A donor in a parabolic dot

The confinement has ω_x = 4, ω_y = 4 and ω_z = 1. In effective atomic units and without spin, H = ½p² + 8x² + 8y² + ½z² − 1/r. Enclose E, the lowest level with L_z = m = 0 and even parity under z → −z, in the 3D continuum.

Bounds, including intermediate ones, are rounded outwards (lower ones down, upper ones up). Gaps and percentages come from the printed numbers.

Expanded, H = H₀ − 1/r with H₀ = ½p² + 8ρ² + ½z², where ρ² = x² + y². Its transverse frequency is 4. Its spectrum in the sector starts at E₀ = 4 + 0.5·1 = 4.5.

Dropping the harmonic terms leaves the Coulomb level n = 1, so E ≥ −1/2. Giving 0.205p² to the attraction puts its level n = 1 at −0.5/0.41. Then H₀ − 0.205p² starts at 4.5·√0.59 ≥ 3.456. Together, E ≥ 2.236. From above, the trial function e^(−λr) with nℓ = 1s has ⟨H⟩ = 0.5λ² − λ + 16.5/λ², and λ = 2.7 gives E ≤ 3.209.

To prove E ≥ ε, show that H − ε has no negative eigenvalue. For a share t of the kinetic energy, write H − ε = [t(p² + λ²)/2 − 1/r] + W. The bracket is diagonal in the Sturmians, which are Coulomb functions with the common exponent λ and ⟨1/r⟩ = 1. Its entries are tλn − 1, with n = radial nodes + ℓ + 1, so only the first few are negative. If W ≥ 0, then W ≥ WP(PWP)⁻¹PW for any projector P (Aronszajn), and with P on a few Sturmians that leaves a finite matrix. For one function φ, with w = ⟨s, Wφ⟩ on each Sturmian s, the determinant changes sign, so that one negative eigenvalue is lifted, if ⟨φ, Wφ⟩ + Σw²/(tλn − 1) < 0. Sturmians left out of a table have w = 0.

Take t = 0.241, λ = 3.5 and ε = 2.441. Then H₀ − 0.1205p² starts at 4.5·√0.759 ≥ 3.9204. That is at least ε + tλ²/2 = 3.917125, so W ≥ 0. For the single Sturmian φ with nℓ = 1s,
  Wφ = [2.6565/r − 8.566 + 8ρ² + ½z²]φ.
The table has each operator's element between s and φ at λ = 1. By scaling, w is their sum with the weights −8.566/3.5 ≈ −2.44743, 8/3.5³ ≈ 0.186589 and 0.5/3.5³ ≈ 0.0116618, plus 2.6565 for s = φ.
s (nℓ) | overlap | ρ² | z² | w | tλn − 1 | w²/(tλn − 1)
1s | 1 | 2 | 1 | 0.59391 | −0.1565 | −2.2539
2s | −√2/2 | −3√2 | −3√2/2 | 0.91423 | 0.687 | 1.2166
3s | 0 | 2√3 | √3 | 0.66656 | 1.5305 | 0.29030
3d | 0 | −√6 | √6 | −0.42848 | 1.5305 | 0.11996
4s | 0 | −1 | −1/2 | −0.19242 | 2.374 | 0.015596
4d | 0 | 1 | −1 | 0.17493 | 2.374 | 0.012890
The last column and ⟨φ, Wφ⟩ = 0.59391 add up to −0.0046 < 0. That lifts the bracket's only negative entry, so E ≥ 2.441.

A mixture φ = Σ c·s does better, at t = 0.099, λ = 6 and ε = 2.47. Then H₀ − 0.0495p² starts at 4.5·√0.901 ≥ 4.2714. That covers ε + tλ²/2 = 4.252. With ⟨X⟩ for ⟨s, Xφ⟩ at λ = 6,
  w = ⟨s, Wφ⟩ = 5.406·n·c − 20.47⟨1⟩ + 8⟨ρ²⟩ + 0.5⟨z²⟩.
s (nℓ) | c | ⟨1⟩ | ⟨ρ²⟩ | ⟨z²⟩ | w | tλn − 1 | w²/(tλn − 1)
1s | 15 | 3.443 | 0.3281 | 0.1640 | 13.32 | −0.406 | −437.0
2s | −8 | −4.8427 | −0.99459 | −0.49730 | 4.429 | 0.188 | 104.3
3s | 2 | 2.6330 | 1.3923 | 0.69613 | −9.975 | 0.782 | 127.2
3d | 0 | 0 | −0.6218 | 0.6218 | −4.664 | 0.782 | 27.82
4s | 0 | −0.57735 | −1.0380 | −0.51901 | 3.255 | 1.376 | 7.700
4d | 0 | 0 | 0.6243 | −0.6243 | 4.682 | 1.376 | 15.93
5s | 0 | 0 | 0.4040 | 0.2020 | 3.333 | 1.97 | 5.639
5d | 0 | 0 | −0.2780 | 0.2780 | −2.085 | 1.97 | 2.207
6s | 0 | 0 | −0.06547 | −0.03274 | −0.5401 | 2.564 | 0.11
6d | 0 | 0 | 0.04900 | −0.04900 | 0.3675 | 2.564 | 0.053
Here Σ cw = 144.4 and the last column sums to −146.0. Their total is negative, so E ≥ 2.47.

Now P takes all Sturmians with n ≤ N. The upper bound is Rayleigh–Ritz's in the same shells, with its own λ, and both are checked in interval arithmetic.
N | functions | λ | t | lower | upper | gap/binding | seconds, given λ
1 | 1 | 3.5 | 0.241 | 2.442 | 3.21 | 0.39 | 0.02
2 | 2 | 4.5 | 0.162 | 2.472 | 2.83 | 0.18 | 0.02
3 | 4 | 3.5 | 0.234 | 2.501 | 2.600 | 0.050 | 0.02
5 | 9 | 4 | 0.1911 | 2.5171 | 2.5284 | 0.0057 | 0.03
7 | 16 | 6 | 0.0975 | 2.51994 | 2.52140 | 7.4e-4 | 0.03
10 | 30 | 6 | 0.09747 | 2.520457 | 2.520526 | 3.5e-5 | 0.06
14 | 56 | 6 | 0.09747 | 2.5204846 | 2.52048768 | 1.6e-6 | 0.07
20 | 110 | 6 | 0.097 | 2.5204872358 | 2.5204872417 | 3.0e-9 | 0.04
The binding energy obeys 1.9795127583 ≤ E₀ − E ≤ 1.9795127642, and relative gaps use its lower end. The earlier lower bounds fall short of the best upper one by 153% (free atom), 14% (shared kinetic energy), 4.0% (one-function projection) and 2.6% (mixture).

Keeping only the lowest angular momenta, at N = 10 and the same λ, with t searched afresh:
max ℓ | its weight in ψ at N = 20 (uncertified) | lower | upper
0 | 0.9524 | 2.493 | 2.75
2 | 0.0447 | 2.5186 | 2.545
4 | 0.0027 | 2.52031 | 2.5232
6 | 1.9e-4 | 2.520447 | 2.52078

The best Ritz function's moments (uncertified), with the first trial's in brackets, are ⟨1/r⟩ ≈ 2.25 (2.70), ⟨ρ²⟩ ≈ 0.213 (0.274) and ⟨z²⟩ ≈ 0.242 (0.137).

Other levels, bounded the same way:
sector | level | lower | upper | level − E ≥ | ≤
m = 0, odd in z | 1 | 4.5077 | 4.5078 | 1.9872 | 1.9874
m = 1, even in z | 1 | 7.1837 | 7.1838 | 4.6632 | 4.6634
m = 1, odd in z | 1 | 8.6424 | 8.6425 | 6.1219 | 6.1221

Varying a factor on the confining frequencies:
factor | E₀ | binding at least | at most
0.3 | 1.35 | 1.2097 | 1.2098
0.7 | 3.15 | 1.7004 | 1.7006
1 | 4.5 | 1.9795 | 1.9796
1.4 | 6.3 | 2.2930 | 2.2931